One qubit and one mode with anisotropic coupling

With Pauli matrices X, Y, Z and an untruncated oscillator a, in units of a's quantum,
H = 0.5Z + a†a + [(0.6X + 0.3iY)a† + h.c.].
Bound the ground energy E from below, by sums of squares and by constraints on the ground state's moments.

Bounds are rounded outwards (lower ones down, upper ones up). Gaps and percentages come from the printed numbers, unless stated otherwise.

H is real and commutes with Z(−1)^(a†a). A Ritz state with up to 8 quanta gives E ≤ −0.85871318, which is S ≈ 0.359 below the uncoupled level at −0.500. Dropping the square A†A with A = 0.6X + 0.3iY + a leaves −0.45 + 0.86Z, so E ≥ −1.3100, a gap of 1.3 S.

Any other squares A†A may be dropped too, if what remains acts on the qubit alone. Letting A combine a, a† and qubit operators of the same symmetry gives −0.9222, closing 86% of that gap. Further terms in A, the best pair first:
Za and Za†: −0.8604, 99.6% closed.

Rounded, such a certificate is H = R + Σ Qᵢⱼvᵢ†vⱼ, with Q positive semidefinite and given by its lower triangle:
v = (X, iY, a, a†, Za, Za†),
Q = [0.39; −0.3, 0.39; 0.18, 0.03, 0.45; 0.12, −0.12, 0, 0.05; 0.03, 0.18, 0.05, 0, 0.45; −0.12, 0.12, 0, −0.05, 0, 0.05].
Expanding reproduces H's terms with oscillators, here up to adjoints:
Xa: 0.18 + 0.12 + 0.18 + 0.12 = 0.6
iYa: −0.03 − 0.12 − 0.03 − 0.12 = −0.3
a†a: 0.45 + 0.05 + 0.45 + 0.05 = 1
Za†a: 2·0.05 − 2·0.05 = 0
What remains is R = −0.88, so E ≥ −0.88. This short version closes 95% of the first gap.

Allowing every A that is linear in the oscillator is the same as minimizing ⟨H⟩ over moments of degree 2 with all ⟨A†A⟩ ≥ 0, and gives −0.8604. An eigenstate also has ⟨[H, O]⟩ = 0, which that optimum violates. For example, with shares from unrounded bounds:
[H, Xa] = −0.6 + 0.3Z − Xa + iYa − 0.6(Za² − Za†a) has the mean 0.020. Imposed alone, it closes 10% of what is left.
[H, iYa] = 0.3 − 0.6Z + Xa − iYa − 1.2(Za² + Za†a) has the mean 0.020. Imposed alone, it closes 4.9% of what is left.
A ground state has ⟨O†[H, O]⟩ ≥ 0 as well, since O cannot lower its energy. One case limits the fourth moment:
O = a²: ⟨1.2Xa†²a + 0.6iYa†²a + 2a†²a²⟩ ≤ 0.

In the table O runs over the products whose commutator fits the degree, and ⟨Oᵢ†[H, Oⱼ]⟩ is a positive matrix.
constraints | moments | lower bound | gap/S | time
degree 2: squares | 7 | −0.8604 | 0.0047 | 8 ms
and [H, O] | 7 | −0.85969 | 0.0027 | 8 ms
and O†[H, O] | 7 | −0.85969 | 0.0027 | 10 ms
degree 4: squares alone | 17 | −0.8604 | 0.0047 | 20 ms
and O†[H, O] for O = a² | 17 | −0.8587187 | 1.5e-5 | 10 ms
and [H, O] | 17 | −0.8587168 | 1.0e-5 | 20 ms
and O†[H, O] | 17 | −0.85871320 | 5.6e-8 | 20 ms
Squares of degree 4 alone gain nothing, as their quartic terms cannot cancel. The solver's residuals are bounded with the ground state's ‖aᵏψ‖ ≤ 0.9ᵏ, which follows from taking those powers for O. Maximizing ⟨H⟩ under the last row's constraints gives E ≤ −0.8587131 with no trial state.

With ⟨H⟩ held below the Ritz bound, the sixth row encloses these moments of the equal mixture of ground states:
moment | first row's optimum (uncertified) | proved
⟨Z⟩ | −0.723 | [−0.7262, −0.7261]
⟨Xa⟩ | −0.401 | [−0.3918, −0.3917]
⟨iYa⟩ | 0.297 | [0.2998, 0.2999]
⟨a²⟩ | 0.151 | [0.1450, 0.1451]
⟨a†a⟩ | 0.161 | [0.1543, 0.1544]